Bounds from the relative motion of a pair: 3 bosons in a 2D trap at coupling 2

In the 2D continuum and in oscillator units, 3 bosons have H = Σ (pᵢ² + rᵢ²)/2 + Σ 2/rᵢⱼ, with three pairs. Bound the lowest energy E.

Final and intermediate bounds are rounded outwards (lower ones down, upper ones up), with their coefficients rounded in the safe direction. Gaps come from the printed bounds.

1. Hall and Post's identity. Σ pᵢ² = ((Σ pᵢ)² + Σ (pᵢ − pⱼ)²)/3, and the same holds for positions. So H is the centre of mass, at 1, plus 2/3 of a sum over pairs of h = −∇² + r²/4 + 3/r.

2. The pair. If φu > 0 and Q = r(h − ε)(φu)/φ ≥ 0, then h ≥ ε at that angular momentum, by Barta's inequality. The polynomial u is the series solution of Q = 0, cut off and rounded down.
ε = 3.07, φ = exp(−0.165r²): Q = −ru″ − (1 − 0.66r²)u′ + (3 − 2.41r + 0.1411r³)u.
Then u = 1 + 3r gives Q ≥ 6.59r − 5.25r² + 0.141r³ + 0.423r⁴ ≥ r(r − 1.926)²(1.7703 + 0.423r), term by term.
ε = 3.293, φ = exp(−0.24r²): Q = −ru″ − (1 − 0.96r²)u′ + (3 − 2.333r + 0.0196r³)u.
Then u = 1 + 3r + 1.66r² gives Q ≥ 0.027r + 0.861r² − 0.6660r³ + 0.0588r⁴ + 0.03253r⁵ ≥ r²(r − 2.1)²(0.195 + 0.03253r), term by term.
The first polynomial gives E ≥ 1 + 2·3.07 = 7.14, and the last E ≥ 1 + 2·3.293 = 7.586.

3. A trial state. With all 3 in exp(−r²/2), the relative motion has the oscillator energy 2, half of it kinetic, and Σ⟨1/rᵢⱼ⟩ = 3·√(π/2) ≤ 3.7600.

4. The upper bound. Stretching only the relative coordinates by t gives ⟨H⟩ ≤ 1 + 1/t² + t² + 7.52/t. At t = 1.64, E ≤ 8.647.

Result: 7.586 ≤ E ≤ 8.647. Relative to the trial energy's rise above the free level, 8.647 − 3 = 5.647, the gaps are 26.7% (first polynomial) and 18.8% (last polynomial). The pair's numerical solution, which guided each ε, would raise 7.586 to 7.636 (uncertified).

Second case. 3 bosons have H = Σ (pᵢ² + rᵢ²)/2 + Σ 3.3/rᵢⱼ, with three pairs.

1. Hall and Post's identity. Σ pᵢ² = ((Σ pᵢ)² + Σ (pᵢ − pⱼ)²)/3, and the same holds for positions. So H is the centre of mass, at 1, plus 2/3 of a sum over pairs of h = −∇² + r²/4 + 4.95/r.

2. The pair.
ε = 3.9, φ = exp(−0.125r²): Q = −ru″ − (1 − 0.5r²)u′ + (4.95 − 3.4r + 0.1875r³)u.
Then u = 1 + 4.9r gives Q ≥ 0.05 + 20.8r − 14.3r² + 0.187r³ + 0.918r⁴ ≥ r(r − 2.212)²(4.2482 + 0.918r), term by term.
ε = 4.18, φ = exp(−0.205r²): Q = −ru″ − (1 − 0.82r²)u′ + (4.95 − 3.36r + 0.0819r³)u.
Then u = 1 + 4.9r + 5.2r² gives Q ≥ 0.05 + 0.095r + 13.2r² − 8.87r³ + 0.401r⁴ + 0.425r⁵ ≥ r²(r − 2.342)²(2.3917 + 0.425r), term by term.
ε = 4.299, φ = exp(−0.245r²): Q = −ru″ − (1 − 0.98r²)u′ + (4.95 − 3.319r + 0.0099r³)u.
Then u = 1 + 4.95r + 5.29r² + 1.62r³ gives Q ≥ 0.0235r + 0.02745r² + 0.8397r³ − 0.5650r⁴ + 0.05237r⁵ + 0.01603r⁶ ≥ r³(r − 2.51)²(0.1328 + 0.01603r), term by term.
The first polynomial gives E ≥ 1 + 2·3.9 = 8.8, and the last E ≥ 1 + 2·4.299 = 9.598.

3. A trial state. As in the last case.

4. The upper bound. Stretching only the relative coordinates by t gives ⟨H⟩ ≤ 1 + 1/t² + t² + 12.408/t. At t = 1.9, E ≤ 11.418.

Result: 9.598 ≤ E ≤ 11.418. Relative to the trial energy's rise above the free level, 11.418 − 3 = 8.418, the gaps are 31.1% (first polynomial) and 21.6% (last polynomial). The pair's numerical solution would raise 9.598 to 9.617 (uncertified).

Third case. 3 bosons have H = Σ (pᵢ² + rᵢ²)/2 + Σ 4.7/rᵢⱼ, with three pairs.

1. Hall and Post's identity. Σ pᵢ² = ((Σ pᵢ)² + Σ (pᵢ − pⱼ)²)/3, and the same holds for positions. So H is the centre of mass, at 1, plus 2/3 of a sum over pairs of h = −∇² + r²/4 + 7.05/r.

2. The pair.
ε = 4.8, φ = exp(−0.125r²): Q = −ru″ − (1 − 0.5r²)u′ + (7.05 − 4.3r + 0.1875r³)u.
Then u = 1 + 7.0r gives Q ≥ 0.05 + 45.0r − 26.6r² + 0.187r³ + 1.31r⁴ ≥ r(r − 2.555)²(6.8811 + 1.31r), term by term.
ε = 5.01, φ = exp(−0.18r²): Q = −ru″ − (1 − 0.72r²)u′ + (7.05 − 4.29r + 0.1204r³)u.
Then u = 1 + 7.0r + 11r² gives Q ≥ 0.05 + 1.06r + 52.5r² − 31.3r³ + 0.842r⁴ + 1.32r⁵ ≥ r²(r − 2.607)²(7.7244 + 1.32r), term by term.
ε = 5.16, φ = exp(−0.225r²): Q = −ru″ − (1 − 0.9r²)u′ + (7.05 − 4.26r + 0.0475r³)u.
Then u = 1 + 7.0r + 11r² + 6.0r³ gives Q ≥ 0.05 + 1.09r + 0.03r² + 15.2r³ − 9.03r⁴ + 0.522r⁵ + 0.285r⁶ ≥ r³(r − 2.7)²(2.06 + 0.285r), term by term.
ε = 5.210, φ = exp(−0.245r²): Q = −ru″ − (1 − 0.98r²)u′ + (7.05 − 4.23r + 0.0099r³)u.
Then u = 1 + 7.05r + 11.36r² + 6.352r³ + 1.187r⁴ gives Q ≥ 0.0325r + 0.0075r² + 0.0123r³ + 0.24406r⁴ − 0.25551r⁵ + 0.062884r⁶ + 0.011751r⁷ ≥ r⁴(r − 1.5)²(0.0981 + 0.011751r), term by term.
The first polynomial gives E ≥ 1 + 2·4.8 = 10.6, and the last E ≥ 1 + 2·5.210 = 11.42.

3. A trial state. As in the last case.

4. The upper bound. Stretching only the relative coordinates by t gives ⟨H⟩ ≤ 1 + 1/t² + t² + 17.672/t. At t = 2.1, E ≤ 14.052.

Result: 11.42 ≤ E ≤ 14.052. Relative to the trial energy's rise above the free level, 14.052 − 3 = 11.052, the gaps are 31.2% (first polynomial) and 23.8% (last polynomial). The pair's numerical solution would raise 11.42 to 11.464 (uncertified).